A contact force in a quadratic potential

(a) A particle on the line has H = −d²/dx² + 2δ(x) + V with V = x² (ħ²/2m = 1). Enclose its lowest energy E₀.
(b) As in (a), with V = 9x².

Bounds are rounded outwards (lower ones down, upper ones up). Gaps and percentages come from the rounded numbers as printed.

(a) The ground state is even, so work on x > 0. The energy is ∫(ψ′² + Vψ²) + ψ(0)². Completing the square with any W gives ∫((ψ′ + Wψ)² + Uψ²), with U = V + W′ − W², plus a boundary term. The boundary term is (W(0) + 1)ψ(0)², so W(0) = −1 gives E₀ ≥ inf U.

With W = ax − 1, inf U is largest near a = 1.00. For W = x − 1, U = x² + 1 − (x² − 2x + 1), and
  U = 2x ≥ 0
so E₀ ≥ 0.

With W = ax/(x + 2) − 1, inf U is largest near a = 5.15. For W = 26x/(5(x + 2)) − 1, U = x² + 52/(5(x + 2)²) − (21x − 10)²/(25(x + 2)²), and
  (x + 2)²(U − 77/50) = x⁴ + 4x³ − 759x²/50 + 266x/25 + 6/25 = (x − 13/10)²(x² + 33x/5 + 1/25) + (1/4)(x − 41/50)² + 43/10000 ≥ 0
so E₀ ≥ 77/50 = 1.54.

Upper bound. In this form of the energy a trial state needs no condition at 0. Take ψ = (1 + 3x)φ with φ = e^(−3x/2), so that ψ′/φ = 3/2 − 9x/2. Averaging over the normalized φ², ⟨xⁿ⁺¹⟩/⟨xⁿ⟩ = (n + 1)/3, so ⟨x⟩ = 1/3, ⟨x²⟩ = 2/9, ⟨x³⟩ = 2/9 and ⟨x⁴⟩ = 8/27. Then
  norm = ⟨9x² + 6x + 1⟩ = 2 + 2 + 1 = 5
  kinetic = ⟨81x²/4 − 27x/2 + 9/4⟩ = 9/2 − 9/2 + 9/4 = 9/4
  potential = ⟨9x⁴ + 6x³ + x²⟩ = 8/3 + 4/3 + 2/9 = 38/9
Also ψ(0)²/∫φ² = 3, so E₀ ≤ (9/4 + 38/9 + 3)/5 = 341/180 < 1.895.

Take ψ = (1 + 3x + 6x²)φ with φ = e^(−9x/4), so that ψ′/φ = −27x²/2 + 21x/4 + 3/4. Averaging over the normalized φ², ⟨xⁿ⁺¹⟩/⟨xⁿ⟩ = 2(n + 1)/9, so ⟨x⟩ = 2/9, ⟨x²⟩ = 8/81, ⟨x³⟩ = 16/243, ⟨x⁴⟩ = 128/2187, ⟨x⁵⟩ = 1280/19683 and ⟨x⁶⟩ = 5120/59049. Then
  norm = ⟨36x⁴ + 36x³ + 21x² + 6x + 1⟩ = 512/243 + 64/27 + 56/27 + 4/3 + 1 = 2159/243
  kinetic = ⟨729x⁴/4 − 567x³/4 + 117x²/16 + 63x/8 + 9/16⟩ = 32/3 − 28/3 + 13/18 + 7/4 + 9/16 = 629/144
  potential = ⟨36x⁶ + 36x⁵ + 21x⁴ + 6x³ + x²⟩ = 20480/6561 + 5120/2187 + 896/729 + 32/81 + 8/81 = 47144/6561
Also ψ(0)²/∫φ² = 9/2, so E₀ ≤ (629/144 + 47144/6561 + 9/2)/(2159/243) < 1.807.

So 1.540 ≤ E₀ ≤ 1.807, a gap of 15% of the zero-point energy. Numerically (uncertified) E₀ ≈ 1.7855. On the same scale the lower bounds 0.000 and 1.540 miss it by 100% and 14%, and the upper bounds 1.895 and 1.807 by 6.1% and 1.2%.

(b) The boundary term is (W(0) + 1)ψ(0)², so W(0) = −1 gives E₀ ≥ inf U.

With W = ax − 1, inf U is largest near a = 3.00. For W = 3x − 1, U = 9x² + 3 − (9x² − 6x + 1), and
  U − 2 = 6x ≥ 0
so E₀ ≥ 2.

With W = ax/(x + 2) − 1, inf U is largest near a = 10.6. For W = 21x/(2(x + 2)) − 1, U = 9x² + 21/(x + 2)² − (19x − 4)²/(4(x + 2)²), and
  (x + 2)²(U − 17/4) = 9x⁴ + 36x³ − 117x²/2 + 21x = x(x − 2/3)²(9x + 189/4) + 3x³/4 + x²/2 ≥ 0
so E₀ ≥ 17/4 = 4.25.

Upper bound. Take ψ = (1 + 5x)φ with φ = e^(−3x), so that ψ′/φ = 2 − 15x. Averaging over the normalized φ², ⟨xⁿ⁺¹⟩/⟨xⁿ⟩ = (n + 1)/6, so ⟨x⟩ = 1/6, ⟨x²⟩ = 1/18, ⟨x³⟩ = 1/36 and ⟨x⁴⟩ = 1/54. Then
  norm = ⟨25x² + 10x + 1⟩ = 25/18 + 5/3 + 1 = 73/18
  kinetic = ⟨225x² − 60x + 4⟩ = 25/2 − 10 + 4 = 13/2
  potential = ⟨225x⁴ + 90x³ + 9x²⟩ = 25/6 + 5/2 + 1/2 = 43/6
Also ψ(0)²/∫φ² = 6, so E₀ ≤ (13/2 + 43/6 + 6)/(73/18) = 354/73 < 4.850.

Take ψ = (1 + 5x + 14x²)φ with φ = e^(−4x), so that ψ′/φ = −56x² + 8x + 1. Averaging over the normalized φ², ⟨xⁿ⁺¹⟩/⟨xⁿ⟩ = (n + 1)/8, so ⟨x⟩ = 1/8, ⟨x²⟩ = 1/32, ⟨x³⟩ = 3/256, ⟨x⁴⟩ = 3/512, ⟨x⁵⟩ = 15/4096 and ⟨x⁶⟩ = 45/16384. Then
  norm = ⟨196x⁴ + 140x³ + 53x² + 10x + 1⟩ = 147/128 + 105/64 + 53/32 + 5/4 + 1 = 857/128
  kinetic = ⟨3136x⁴ − 896x³ − 48x² + 16x + 1⟩ = 147/8 − 21/2 − 3/2 + 2 + 1 = 75/8
  potential = ⟨1764x⁶ + 1260x⁵ + 477x⁴ + 90x³ + 9x²⟩ = 19845/4096 + 4725/1024 + 1431/512 + 135/128 + 9/32 = 55665/4096
Also ψ(0)²/∫φ² = 8, so E₀ ≤ (75/8 + 55665/4096 + 8)/(857/128) < 4.625.

So 4.250 ≤ E₀ ≤ 4.625, a gap of 8.2% of the zero-point energy. Numerically (uncertified) E₀ ≈ 4.5733. On the same scale the lower bounds 2.000 and 4.250 miss it by 56% and 7.1%, and the upper bounds 4.850 and 4.625 by 6.1% and 1.1%.